Three spinless fermions in a row of four wells, in one dimension

Three spinless fermions (ħ = m = 1) move in the continuum on the whole line, in the potential v(x) = −4.5 exp(−(x + 4.5)²/0.5625) − 5 exp(−(x + 1.5)²/0.5625) − 4.5 exp(−(x − 1.5)²/0.5625) − 4 exp(−(x − 4.5)²/0.5625). They have the Rydberg-dressed repulsion w(r) = 2/[1 + (r/2)⁶]. E is the lowest level, and E′ the second level.

Bounds, including those on v and orbital energies, are rounded outwards (lower ones down, upper ones up). Gaps come from the printed numbers.

Cutting the line at ±8 with Neumann conditions can only lower E, and v ≥ −0.001 outside. With one, two or three particles out there, their repulsion dropped and the rest bounded as below, the energy is at least −5.816 − 0.001 = −5.817, −3.229 − 2 × 0.001 = −3.231 or −3 × 0.001 = −0.003. So a lower bound for |x| < 8 holds on the whole line, up to −5.817.

Inside the cuts, orbitals 1 to 8 have energies of at least −3.229, −2.837, −2.835, −2.449, −0.653, −0.415, −0.247, −0.048. Dropping w gives E ≥ −3.229 − 2.837 − 2.835 = −8.901.

A preliminary trial state gives E ≤ −8.37. Bazley's inequality w ≥ P[P(w + c)⁻¹P]⁻¹P − c holds for any projection P and shift c > 0. If P keeps the orbital products with energy under the cutoff −8.37 + 3c, all others stay at or above −8.37, and a finite matrix gives the bound. Projected singly, the pairs in the orbitals (1,2,3), even or odd under exchange, would trade means for harmonic means:
pair | number | ⟨w⟩ | 1/⟨1/(w + 0.5)⟩ − 0.5
(1,2) odd | 1 | 0.285 − 0.003 ≈ 0.282 | 0.202
(1,3) odd | 1 | 0.288 − 0.005 ≈ 0.283 | 0.203
(2,3) odd | 1 | 0.6181 − 0.6135 ≈ 0.0046 | 0.0040
First order is about −8.901 + 0.282 + 0.283 + 0.0046 ≈ −8.331. The cutoff −6.87 keeps four states and gives −8.491. The best trial state's main configurations in the first eight orbitals have these uncertified weights.
orbitals | energy | in that matrix's lowest state | in the best trial state
(1,2,3) | −3.229 − 2.837 − 2.835 = −8.901 | 0.9964 | 0.9717
(1,3,4) | −3.229 − 2.835 − 2.449 = −8.513 | 0.0029 | 0.0126
(1,2,6) | −3.229 − 2.837 − 0.415 = −6.481 | left out | 0.0032
(1,2,4) | −3.229 − 2.837 − 2.449 = −8.515 | 0.0007 | 0.0031
(1,3,5) | −3.229 − 2.835 − 0.653 = −6.717 | left out | 0.0030
(1,2,7) | −3.229 − 2.837 − 0.247 = −6.313 | left out | 0.0013
(1,3,8) | −3.229 − 2.835 − 0.048 = −6.112 | left out | 0.0012
all others | – | under 0.0005 | 0.0039

Rayleigh–Ritz with walls at ±8 gives upper bounds, and gaps are relative to w's effect, 0.526.
c | cutoff | Neumann states | lower | upper | gap | time
0.5 | −6.87 | 4 | −8.50 | −8.33 | 32% | 50 ms
0.7 | −6.27 | 12 | −8.419 | −8.356 | 12% | 60 ms
1 | −5.37 | 34 | −8.392 | −8.363 | 5.5% | 70 ms
2 | −2.37 | 142 | −8.3768 | −8.3732 | 0.68% | 0.10 s
3 | 0.63 | 384 | −8.3753 | −8.3741 | 0.23% | 0.23 s
5 | 6.63 | 1173 | −8.374594 | −8.374506 | 0.017% | 1.3 s
With fewer states, Neumann cuts at ±5 give −9.397 inside and −9.297 outside, and walls there give −7.351. Neumann cuts at ±6 give −8.397 inside and −5.916 outside, and walls there give −8.353. Altogether −8.374594 ≤ E ≤ −8.374506.

The same method encloses the other states.
state | bound without w (inside the cuts) | main orbitals and weight | lower | upper | minus E
second level | −8.515 | (1,3,4), 78% | −8.252264 | −8.252213 | [0.122242, 0.122381]
third level | −8.513 | (1,2,4), 78% | −7.980200 | −7.980102 | [0.394306, 0.394492]

Other repulsions give:
w | E | E′ − E
0.2/[1 + (r/2)⁶] | [−8.84291, −8.84288] | [0.35938, 0.35944]
0.5/[1 + (r/2)⁶] | [−8.76016, −8.76004] | [0.31791, 0.31811]
1/[1 + (r/2)⁶] | [−8.62673, −8.62636] | [0.25021, 0.25077]
3/[1 + (r/2)⁶] | [−8.1618, −8.1605] | [0.0434, 0.0463]